Lowest level of a polyomino of 16 squares with free, hard and attractive walls

· · · A B ·
· · · C D E
· · · F G ·
H I J K L ·
M N O P · ·

In the union of these 16 unit squares, a particle has the energy ∫|∇ψ|² + ∮αψ², so that ∂ψ/∂n + αψ = 0 on the boundary. Here α = −2 along the top of HIJ, the left of ACF and the right of E; α = ∞ (hard, ψ = 0) along the right of P, the bottom of L and the bottom of E; and α = 0 (free, or Neumann) on every other wall. Bound the lowest eigenvalue λ, in the continuum, and decide its sign. Also bound s = ∫ψ² over the walls with α = −2, for the normalized ground state.

Bounds are rounded outwards (lower ones down, upper ones up). Gaps and the bounds on s come from the printed numbers.

Along a straight run of squares, the energy per unit probability is at least the lowest level of an interval with the same length and end coefficients.

direction | runs | length | α at the ends | level ≥
along x | AB, FG | 2 | −2, 0 | −4.0054
along x | CDE | 3 | −2, −2 | −4.0388
along x | HIJKL | 5 | 0, 0 | 0
along x | MNOP | 4 | 0, ∞ | 0.1542
along y | ACFKP | 5 | 0, 0 | 0
along y | BDGL | 4 | 0, ∞ | 0.1542
along y | E | 1 | 0, ∞ | 2.4674
along y | HM, IN, JO | 2 | −2, 0 | −4.0054

No square's two runs are cheaper than C's, so slicing gives λ ≥ −4.0388.

From above, try a piecewise bilinear ψ with these corner values:

 ·  ·  · 18  2  0  ·
 ·  ·  · 16  2  0  0
 ·  ·  · 12  1  0  0
18 16 12  5  1  0  ·
 2  2  1  1  0  0  ·
 0  0  0  0  0  ·  ·

Summed over A to P, ∫|∇ψ|² = (1360 + 24 + 984 + 16 + 0 + 460 + 6 + 1360 + 984 + 460 + 84 + 4 + 24 + 16 + 6 + 4)/6 = 2896/3 and ∫ψ² = (3928 + 48 + 2652 + 28 + 0 + 1030 + 12 + 3928 + 2652 + 1030 + 150 + 4 + 48 + 28 + 12 + 4)/36 = 7777/18. The integral of ψ² is 1126 where α = −2. So λ ≤ −23160/7777 ≤ −2.978.

Hersch's method gives each shared edge its own number p, and adds p∫ψ² over that edge to the energy on one side and −p∫ψ² on the other, which changes nothing in total. Each square then separates into intervals with these Robin coefficients at their ends (α at walls), and λ is at least the lowest square's level. The table gives each interval's two coefficients and its ground state, with rounded constants and coordinates measured within the square, and adds up the exact levels, each rounded down.

square | x ends: ground state | y ends: ground state | level ≥
A | (−2, 1.95): cosh(2.00(1−x) + 2.2) | (0.192, 0): cos(0.425(1−y)) | −4.0038 + 0.1803 = −3.8235
B | (−1.95, 0): cosh(2.02(1−x)) | (0.283, 0): cos(0.508(1−y)) | −4.0800 + 0.2582 = −3.8218
C | (−2, 1.96): cosh(2.00(1−x) + 2.3) | (0.481, −0.192): cos(0.423y − 0.85) | −4.0031 + 0.1791 = −3.8240
D | (−1.96, 2.229): sinh(1.95(1−x) + 1.4) | (0.394, −0.283): sinh(0.0220y + 0.056) | −3.8215 − 0.0005 = −3.8220
E | (−2.229, −2): cosh(2.51(1−x) − 1.1) | (∞, 0): sin(πy/2) | −6.2895 + 2.4674 = −3.8221
F | (−2, 1.905): cosh(2.00(1−x) + 1.8) | (1.392, −0.481): sin(0.430y + 0.30) | −4.0073 + 0.1846 = −3.8227
G | (−1.905, 0): cosh(1.98(1−x)) | (0.83, −0.394): sin(0.308y + 0.36) | −3.9172 + 0.0950 = −3.8222
H | (0, 0.194): cos(0.427x) | (1.929, −2): cosh(2.00y + 2.0) | 0.1820 − 4.0054 = −3.8234
I | (−0.194, 0.488): cos(0.426x + 0.43) | (1.93, −2): cosh(2.00y + 2.0) | 0.1813 − 4.0054 = −3.8241
J | (−0.488, 1.438): sin(0.434(1−x) + 0.29) | (1.861, −2): cosh(2.00y + 1.7) | 0.1879 − 4.0108 = −3.8229
K | (−1.438, 2.013): sinh(1.41(1−x) + 0.87) | (2.01, −1.392): sinh(1.36y + 0.82) | −1.9821 − 1.8405 = −3.8226
L | (−2.013, 0): cosh(2.08(1−x)) | (∞, −0.83): sin(0.702y) | −4.3148 + 0.4929 = −3.8219
M | (0, 0.194): cos(0.427x) | (0, −1.929): cosh(2.00y) | 0.1820 − 4.0035 = −3.8215
N | (−0.194, 0.492): cos(0.429x + 0.42) | (0, −1.93): cosh(2.00y) | 0.1840 − 4.0071 = −3.8231
O | (−0.492, 0.834): sinh(0.248(1−x) + 0.31) | (0, −1.861): cosh(1.94y) | −0.0614 − 3.7619 = −3.8233
P | (−0.834, ∞): sin(0.694(1−x)) | (0, −2.01): cosh(2.07y) | 0.4817 − 4.3034 = −3.8217

Hence λ ≥ −3.8241, set by I. Subdividing tightens this. Each row below uses the optimal p on its grid for the lower bound, and Rayleigh–Ritz with piecewise biquadratic functions for the upper one. The best trial state's kinetic energy is 4.09. Graded parts grow as 1:3:5:… from both ends.

parts per side | numbers p | functions | lower | upper | gap/kinetic energy | time
1 | 21 | 79 | −3.8235 | −3.7615 | 1.5% | 10 ms
2 equal | 106 | 287 | −3.8228 | −3.8169 | 0.14% | 20 ms
4 graded | 468 | 1087 | −3.8224 | −3.8210 | 0.034% | 60 ms
8 graded | 1960 | 4223 | −3.82219 | −3.82200 | 0.0046% | 0.2 s
16 graded | 8016 | 16639 | −3.822129 | −3.822084 | 0.0011% | 1.0 s

The attraction pulls λ below zero, which the bilinear trial state is the first to prove.

If α = −2 is changed to β, the old ground state shows that the new level is at most −3.822084 + (β + 2)s.

β | lower | upper | hence
−3 | −8.7941 | −8.7938 | s ≤ 4.98
−2.2 | −4.6543 | −4.6541 | s ≤ 4.17
−1.8 | −3.0722 | −3.0720 | s ≥ 3.74
−1 | −0.90888 | −0.90836 | s ≥ 2.91

The best biquadratic trial state has s = 3.96, with 51.8% along the top of HIJ, 48.2% along the left of ACF and <0.1% along the right of E.